Eleven electrons with spin and two valleys in a two-dimensional parabolic dot

N = 11 electrons with spin and two valleys have H = Σ½(pᵢ² + rᵢ²) + ΣV(rᵢⱼ) on ℝ², in oscillator units, with V = 2/r for each of 55 pair distances r. E is the ground-state energy.

Bounds are rounded outwards (lower ones down, upper ones up), and the constants in the tangent bound in the safe direction. Gaps come from the printed numbers.

Filling shells gives 4 × 1 + 7 × 2 = 18 for V = 0, of which 17 is internal. Keeping fractions x of the internal kinetic energy and y of the trap leaves 17√(xy).

Tangent: convexity in r² gives 1/r ≥ 3/(2 × 2.95) − r²/(2 × 2.95³). Over 55 pairs that uses 11 × 2/2.95³ ≤ 0.85696 of the trap, so E ≥ 1 + 17√0.14304 + 165/2.95, at least 63.36.

Pairs: give them 0.9 of the kinetic energy and 0.99 of the trap, as 1.8p²/11 + 0.99r²/22 + 2/r each. Its levels are certified to be at least 1.2144 if even and 1.2363 if odd, and the Young diagram [4²,3] allows the most even pairs, (55 + 5)/2 = 30. So E ≥ 1 + 17√(0.1 × 0.01) + 30 × 1.2144 + 25 × 1.2363 ≥ 68.87. Giving them everything, as Hall and Post do, yields 69.07, which is better.

Onsager: centre a countercharge 11 on the centre of mass, ρ = 0, with surface density ∝ √(3.95² − ρ²). In the plane its potential is at least 8.25π(1 − ρ²/31.205)/3.95, and its self-energy is 36.3π/3.95. Spreading each electron on a sphere of radius 3.95/√33 costs at most √33/3.95. As field energy is positive, ΣV + 0.84109 × ½Σρᵢ² ≥ 2 × (43.306 − 15.998) up to rounding, so E ≥ 1 + 17√0.15891 + 54.616, at least 62.39.

From above, average the C(8, 7) determinants of least quanta at internal frequency Ω. By relative quanta q, with 1/r in units of √(πΩ/2):
q | pairs | ⟨1/r⟩ | product
0 | 93/4 | 1 | 23.250
1 | 25 | 1/2 | 12.500
2 | 27/4 | 1/2 | 3.375
The sum is 39.125, so the energy is 1 + 8.5(Ω + 1/Ω) + 98.072√Ω, and Ω = 0.29 gives E ≤ 85.59.

Relative to the shift 85.59 − 18, the gaps are 33% for the tangent, 24% for pairs and 34% for Onsager, so 69.07 ≤ E ≤ 85.59.

For other N:
N | free | tangent point | tangent bound | radius | Onsager | Ω | upper
5 | 6 | 2.35 | 16.16 | 3.2 | 13.63 | 0.34 | 22.00
10 | 16 | 2.9 | 53.91 | 3.85 | 52.24 | 0.3 | 72.75
12 | 20 | 3.05 | 73.37 | 4.05 | 73.30 | 0.28 | 99.27
22 | 50 | 3.7 | 206.05 | 4.85 | 224.26 | 0.26 | 278.91